Cutting [12]annulene into fragments: lower bounds in the Hubbard model

The molecule is C₁₂H₁₂, with the SMILES C1=CC=CC=CC=CC=CC=C1. Its 12 carbons, numbered in that order, have one π orbital each, and the 12 bonds are 1–2–…–12 and 1–12. The Hamiltonian is H = −t Σ hᵢⱼ + U Σ nᵢ↑nᵢ↓, where hᵢⱼ = Σσ (c†ᵢσ cⱼσ + h.c.) hops along a bond. Here t = 1 and U = 4, so energies are in units of t.

We bound E₀, the lowest energy of this finite lattice model with 12 π electrons, using interacting pieces of at most four atoms.

Bounds are rounded outwards (lower ones down, upper ones up). Gaps and percentages come from the printed numbers.

From above, the best determinant found, which breaks spin symmetry with |n↑ − n↓| up to 0.77, gives −5.629 and a Lanczos vector of spin 0 over 853,776 determinants gives E₀ ≤ −6.920, with a hopping energy of −11.7. For a lower bound, put xᵢ = nᵢ − 1 and qᵢ = xᵢ²/2. Since Σxᵢ = 0, the on-site terms equal 4Σqᵢ. If H is cut into pieces, E₀ is at least the sum of their lowest eigenvalues, each taken over all electron numbers N and spins S (Anderson's bound).

Start with the stars (an atom and its neighbours). Each term is shared equally among those of the 12 pieces that contain it. Like pieces share a row.

piece | how many | N, S | energy ≥
−(1/2)(h₁₂ + h₂₃) + (4/3)(q₁ + q₂ + q₃) | 12 | 3, 1/2 | −0.7932

So E₀ ≥ −12×0.7932 = −9.5184. The pieces' ground states disagree: ⟨q₁⟩ is 0.087 in {1, 2, 3} but 0.143 in {1, 2, 12} (the symmetry-averaged trial state has 0.099). Moving a little of a term to the piece where it contributes the higher energy raises the sum.

The next table tunes the shares, then adds a free-electron piece that spans the whole graph (its minimum is −Σ|one-electron levels|), and then lets overlapping pieces trade terms Sᵢ·Sⱼ, xᵢxⱼ and longer hops that cancel in the sum.

pieces | how many | atoms in each | equal | tuned | free piece | trades | gap/hopping energy | seconds
bonds | 12 | 2 | −14.84 | −14.84 | −12.33 | −12.33 | 46% | 0.2
stars | 12 | 3 | −9.52 | −8.65 | −8.65 | −8.65 | 15% | 0.6
connected sets of four | 12 | 4 | −9.39 | −8.17 | −8.17 | −7.68 | 6.5% | 1.3

For the connected sets of four, the three steps remove 49%, 0% and 20% of the equal shares' gap.

Here is a whole certificate on the connected sets of four, with the shares from the column “trades” rounded. Copies are images under the symmetries of H. A piece's slack is its mean in the symmetry-averaged trial state less its bound.

piece | copies | N, S | energy ≥ | slack
−0.29(h₁₂ + h₃₄) − 0.06h₁₄ − 0.36h₂₃ − 0.03(q₁ + q₄) + 2.03(q₂ + q₃) − 0.25(x₁x₂ + x₃x₄) + 0.5x₂x₃ − 0.05(S₁·S₂ + S₃·S₄) + 0.1S₂·S₃ | 12 | 4, 0 | −0.547 | 0.040
−0.06(h₁₂ + h₁,₁₂ + h₂₃ + h₃₄ + h₄₅ + h₅₆ + h₆₇ + h₇₈ + h₈₉ + h₉,₁₀ + h₁₀,₁₁ + h₁₁,₁₂) + 0.06(h₁₄ + h₁,₁₀ + h₂₅ + h₂,₁₁ + h₃₆ + h₃,₁₂ + h₄₇ + h₅₈ + h₆₉ + h₇,₁₀ + h₈,₁₁ + h₉,₁₂) | 1 | free | −1.136 | 0.303

So E₀ ≥ −12×0.547 − 1.136 = −7.700. The slacks of all copies add up to 0.783, which is this certificate's gap up to rounding, and 61% of that lies in the piece on {1, 2, 3, 4} and its images. The best entry in the table of all the cuts gives −7.68 ≤ E₀ ≤ −6.920.